Sums of squares for the J₁–J₂ Heisenberg chain

Each site n ∈ ℤ has a spin ½, with Pauli matrices Xₙ, Yₙ, Zₙ, and

H = Σₙ [XₙXₙ₊₁ + YₙYₙ₊₁ + ZₙZₙ₊₁ + 0.75 (XₙXₙ₊₂ + YₙYₙ₊₂ + ZₙZₙ₊₂)].

Bound the ground-state energy per site, e, by writing H as a constant plus squares.

Bounds are rounded outwards (lower ones down, upper ones up), but values after ≈ are rounded to the nearest. Gaps come from the printed numbers.

Term by term, e ≥ −5.25. Anticommuting terms do better: (X₁X₂ + 0.75Y₁Y₃ + Z₂Z₃)² = 2.5625 and (0.75X₁X₃ + Y₂Y₃ + 0.75Z₃Z₅)² = 2.125, so e ≥ −√2.5625 − √2.125 ≥ −3.059.

A square A†A has a nonnegative mean, and a Pauli string's lies in [−1, 1]. Write ≃ for equality once summed over translates.
A = 5 + 2Y₂Y₃ + 2Z₂Z₃ + 2X₃X₄ + 2Y₁Y₃ + 2Z₁Z₃ + 3X₃X₅ has A†A = 54 + 8Y₁Y₂ + 8Z₁Z₂ − 8X₂X₃ + 20Y₂Y₃ + 20Z₂Z₃ + 20X₃X₄ + 12X₄X₅ − 8X₁X₃ + 20Y₁Y₃ + 20Z₁Z₃ + 30X₃X₅ ≃ 54 + 24X₁X₂ + 28Y₁Y₂ + 28Z₁Z₂ + 22X₁X₃ + 20Y₁Y₃ + 20Z₁Z₃.
The summand of H is then ≃ (1/28) A†A − 27/14 + (1/7) X₁X₂ − (1/28) X₁X₃ + (1/28) Y₁Y₃ + (1/28) Z₁Z₃, so e ≥ −27/14 − 1/7 − 1/28 − 1/28 − 1/28 = −61/28 ≈ −2.1786.

A better choice:
B = 1 + Y₁Y₂ + Y₂Y₃ + Y₁Y₃ has B†B = 4 + 4Y₁Y₂ + 4Y₂Y₃ + 4Y₁Y₃ ≃ 4 + 8Y₁Y₂ + 4Y₁Y₃.
C = 11 + 2Y₂Y₃ + 5Z₂Z₃ + 5X₃X₄ + 3Y₁Y₃ + 5Z₁Z₃ + 7X₃X₅ has C†C = 258 + 12Y₁Y₂ + 50Z₁Z₂ − 20X₂X₃ + 44Y₂Y₃ + 110Z₂Z₃ + 110X₃X₄ + 70X₄X₅ − 30X₁X₃ + 66Y₁Y₃ + 110Z₁Z₃ + 154X₃X₅ ≃ 258 + 160X₁X₂ + 56Y₁Y₂ + 160Z₁Z₂ + 124X₁X₃ + 66Y₁Y₃ + 110Z₁Z₃.
The summand of H is then ≃ 0.08125 B†B + 0.00625 C†C − 1.9375 − 0.025 X₁X₃ + 0.0125 Y₁Y₃ + 0.0625 Z₁Z₃, so e ≥ −1.9375 − 0.025 − 0.0125 − 0.0625 = −2.0375.

A better choice:
D = 8 + 2Y₂Y₃ + 2Z₂Z₃ + 3X₃X₄ + 3Y₁Y₃ + 3Z₁Z₃ + 5X₃X₅ has D†D = 124 + 12Y₁Y₂ + 12Z₁Z₂ − 8X₂X₃ + 32Y₂Y₃ + 32Z₂Z₃ + 48X₃X₄ + 30X₄X₅ − 18X₁X₃ + 48Y₁Y₃ + 48Z₁Z₃ + 80X₃X₅ ≃ 124 + 70X₁X₂ + 44Y₁Y₂ + 44Z₁Z₂ + 62X₁X₃ + 48Y₁Y₃ + 48Z₁Z₃.
E = 1 − 3Y₁Y₂ + 4Z₁Z₂ − 3Y₂Y₃ + 4Z₂Z₃ − 3Y₁Y₃ + 4Z₁Z₃ has E†E = 76 + 24X₁X₂ + 12Y₁Y₂ + 40Z₁Z₂ + 24X₂X₃ + 12Y₂Y₃ + 40Z₂Z₃ + 24X₁X₃ + 12Y₁Y₃ + 40Z₁Z₃ ≃ 76 + 48X₁X₂ + 24Y₁Y₂ + 80Z₁Z₂ + 24X₁X₃ + 12Y₁Y₃ + 40Z₁Z₃.
F = 1 + Y₁Y₂ + Y₂Y₃ + Y₁Y₃ has F†F = 4 + 4Y₁Y₂ + 4Y₂Y₃ + 4Y₁Y₃ ≃ 4 + 8Y₁Y₂ + 4Y₁Y₃.
The summand of H is then ≃ 0.0092 D†D + 0.0075 E†E + 0.052 F†F − 1.9188 − 0.004 X₁X₂ − 0.0008 Y₁Y₂ − 0.0048 Z₁Z₂ − 0.0004 X₁X₃ + 0.0104 Y₁Y₃ + 0.0084 Z₁Z₃, so e ≥ −1.9476, after subtracting the sizes of the leftover strings.

Matrix-product states of bond dimension χ give e ≤ −1.523 (χ = 2), −1.615 (χ = 4), −1.633 (χ = 8) and −1.634 (χ = 16 to 32). From its unrounded means, the best has ⟨D†D⟩ = 25, ⟨E†E⟩ = 5.66 and ⟨F†F⟩ = 0.298. With their weights these contribute 0.230 + 0.042 + 0.015 = 0.287 to its excess of about 0.314 over −1.9476, and the leftover strings the rest. The best product state found has −0.917, which puts the correlation energy at about 0.717. Gaps to −1.634 below are fractions of that.

A semidefinite program finds the best squares built from all strings, of limited length, in a window of sites, with leftover terms of H bounded by their size:

most factors | most sites spanned | window | strings | e ≥ | gap | time
1 | 1 | 4 | 13 | −2.75001 | 156% | 0.01 s
1 | 1 | 12 | 37 | −2.75001 | 156% | 0.01 s
2 | 2 | 4 | 40 | −2.335 | 98% | 0.01 s
2 | 2 | 10 | 112 | −2.252 | 86% | 0.04 s
2 | 3 | 6 | 100 | −1.821 | 26% | 0.04 s
3 | 3 | 4 | 112 | −2.25001 | 86% | 0.03 s
3 | 3 | 6 | 208 | −1.756 | 17% | 0.1 s
2 | 3 | 10 | 184 | −1.786 | 21% | 0.2 s
3 | 3 | 8 | 304 | −1.714 | 11% | 0.6 s
3 | 3 | 12 | 496 | −1.707 | 10% | 4 s
3 | 4 | 6 | 397 | −1.75001 | 16% | 0.5 s
4 | 4 | 6 | 640 | −1.75001 | 16% | 2 s

So −1.707 ≤ e ≤ −1.634. The lower bound comes from the row (3, 3, 12), by a separate certificate that is not printed.

uncertified mean | best row's optimum | trial state
XₙXₙ₊₁ | −0.256 | −0.299
YₙYₙ₊₁ | −0.256 | −0.299
ZₙZₙ₊₁ | −0.256 | −0.299
XₙXₙ₊₂ | −0.417 | −0.328
YₙYₙ₊₂ | −0.417 | −0.328
ZₙZₙ₊₂ | −0.417 | −0.328